Cutting a C₁₄H₁₄ dication with one hexagon into fragments: lower bounds in the Hubbard model

The neutral parent is C₁₄H₁₄, with the SMILES [CH2]C(=C)C(=C)C1=CC(=C)C([CH2])=CC1=C. Its 14 carbons, numbered in that order, have one π orbital each, and the 14 bonds are 1–2–3, 4–5, 6–7–8–9, 10–11, 12–13–14, 2–4, 4–6, 6–13, 8–10 and 10–12. The Hamiltonian is H = −t Σ hᵢⱼ + U Σ nᵢ↑nᵢ↓, where hᵢⱼ = Σσ (c†ᵢσ cⱼσ + h.c.) hops along a bond. Here t = 1 and U = 3, so energies are in units of t.

We bound E₀, the lowest energy of this finite lattice model with 12 π electrons, using interacting pieces of at most six atoms.

Bounds are rounded outwards (lower ones down, upper ones up), unless marked “about”. Gaps and percentages come from the printed numbers.

From above, the best determinant found, which breaks spin symmetry with |n↑ − n↓| up to 0.80, gives −9.425 and a matrix-product state of bond dimension 200 gives E₀ ≤ −10.726, with a hopping energy of −14.3. For a lower bound, put xᵢ = nᵢ − 1 and qᵢ = xᵢ²/2. Since Σxᵢ = −2, the on-site terms equal 3Σqᵢ − 3, and any multiple μ(Σxᵢ + 2) can be subtracted. If H is cut into pieces, E₀ is at least the sum of their lowest eigenvalues, each taken over all electron numbers N and spins S (Anderson's bound).

Start with the bonds. Each term is shared equally among those of the 14 pieces that contain it. Here μ = −1.8, which leaves a constant of 0.6. Like pieces share a row.

piece | how many | N, S | energy ≥
−h₁₂ + 3q₁ + q₂ + 1.8x₁ + 0.6x₂ | 6 | 2, 0 | −1.363
−h₂₄ + q₂ + q₄ + 0.6(x₂ + x₄) | 4 | 2, 0 | −1.562
−h₆₇ + q₆ + 1.5q₇ + 0.6x₆ + 0.9x₇ | 4 | 2, 0 | −1.482

So E₀ ≥ 0.6 − 6×1.363 − 4×1.562 − 4×1.482 = −19.754. The pieces' ground states disagree: ⟨q₂⟩ is 0.172 in {1, 2} but 0.189 in {2, 4} (the symmetry-averaged trial state has 0.157). Moving a little of a term to the piece where it contributes the higher energy raises the sum.

The next table tunes the shares, then adds a free-electron piece that spans the whole graph (its minimum is −Σ|one-electron levels|), and then lets overlapping pieces trade terms Sᵢ·Sⱼ, xᵢxⱼ and longer hops that cancel in the sum. Each entry has its own tuned μ. A piece that lies inside a larger one is dropped. A linking piece is a bond that those rings miss, with its neighbours if that makes at most six.

pieces | how many | atoms in each | equal | tuned | free piece | trades | gap/hopping energy | seconds
bonds | 14 | 2 | −19.470 | −19.380 | −14.232 | −14.232 | 25% | 2.9
stars (an atom and its neighbours) | 8 | 3–4 | −12.774 | −11.747 | −11.737 | −11.651 | 6.5% | 5.2
connected triples | 20 | 3 | −14.839 | −14.198 | −13.201 | −13.016 | 16% | 8.2
hexagons with linking pieces | 6 | 4–6 | −12.567 | −11.548 | −11.548 | −11.394 | 4.7% | 29
connected sets of four | 30 | 4 | −14.507 | −11.722 | −11.719 | −11.610 | 6.2% | 39
bonds with all their neighbours | 8 | 5–6 | −12.544 | −11.359 | −11.359 | −11.190 | 3.2% | 39

For the bonds with all their neighbours, the three steps remove 65%, 0% and 9% of the equal shares' gap. Without the free piece, the tuned bonds do worse than simply dropping U, which gives about −16.44.

Here is a whole certificate on the bonds with all their neighbours, with the shares from the column “tuned” rounded. Here μ = −0.87, which leaves a constant of −1.26. A piece's slack is its mean in the trial state less its bound.

piece | copies | N, S | energy ≥ | slack
−(h₁₂ + h₂₃) − 0.89h₂₄ − 0.7h₄₅ − 0.36h₄₆ + 3(q₁ + q₃) + 2.97q₂ + 2.04q₄ + 2.1q₅ + 0.09q₆ + 0.87(x₁ + x₂ + x₃) + 0.59x₄ + 0.61x₅ | 1 | 5, 1/2 | −2.715 | 0.086
−0.11h₂₄ − 0.3h₄₅ − 0.36h₄₆ − 0.25h₆₇ − 0.13h₆,₁₃ + 0.03(q₂ + q₁₃) + 0.85q₄ + 0.9(q₅ + q₆) + 0.36q₇ + 0.27x₄ + 0.26x₅ + 0.24x₆ + 0.09x₇ | 1 | 5, 1/2 | −0.861 | 0.097
−0.01h₆₇ + 0.01(q₆ + q₇) | 1 | 2, 0 | −0.016 | 0.008
−0.28h₄₆ − 0.46h₆₇ − 0.76h₆,₁₃ − 0.67h₁₂,₁₃ − 0.79h₁₃,₁₄ + 0.11q₄ + 1.68q₆ + 0.62q₇ + 0.98q₁₂ + 2.29q₁₃ + 2.4q₁₄ + 0.01x₄ + 0.45x₆ + 0.19x₇ + 0.25x₁₂ + 0.65x₁₃ + 0.7x₁₄ | 1 | 5, 1/2 | −2.156 | 0.190
−0.28h₆₇ − 0.73h₇₈ − 0.64h₈₉ − 0.3h₈,₁₀ + 0.28q₆ + 1.68q₇ + 1.81q₈ + 1.9q₉ + 0.15q₁₀ + 0.17x₆ + 0.52x₇ + 0.53(x₈ + x₉) + 0.01x₁₀ | 1 | 4, 0 | −1.461 | 0.111
−0.11h₆,₁₃ − 0.06h₁₀,₁₂ − 0.23h₁₂,₁₃ − 0.21h₁₃,₁₄ + 0.04q₆ + 0.06q₁₀ + 0.47q₁₂ + 0.59q₁₃ + 0.6q₁₄ + 0.01x₆ + 0.03x₁₀ + 0.16x₁₂ + 0.17(x₁₃ + x₁₄) | 1 | 4, 0 | −0.459 | 0.032
−0.27h₇₈ − 0.36h₈₉ − 0.54h₈,₁₀ − 0.66h₁₀,₁₁ − 0.57h₁₀,₁₂ + 0.33q₇ + 1.14q₈ + 1.1q₉ + 1.85q₁₀ + 2.01q₁₁ + 0.79q₁₂ + 0.07x₇ + 0.33x₈ + 0.34x₉ + 0.54x₁₀ + 0.58x₁₁ + 0.21x₁₂ | 1 | 5, 1/2 | −1.712 | 0.076
−0.16h₈,₁₀ − 0.34h₁₀,₁₁ − 0.37h₁₀,₁₂ − 0.1h₁₂,₁₃ + 0.05q₈ + 0.94q₁₀ + 0.99q₁₁ + 0.76q₁₂ + 0.09q₁₃ + 0.01x₈ + 0.29(x₁₀ + x₁₁) + 0.25x₁₂ + 0.05x₁₃ | 1 | 4, 0 | −0.736 | 0.049

So E₀ ≥ −1.26 − 2.715 − 0.861 − 0.016 − 2.156 − 1.461 − 0.459 − 1.712 − 0.736 = −11.376. The slacks add up to 0.649, which is this certificate's gap up to rounding, and 29% of that lies in the piece on {4, 6, 7, 12, 13, 14}. The best entry in the table of all the cuts gives −11.190 ≤ E₀ ≤ −10.726.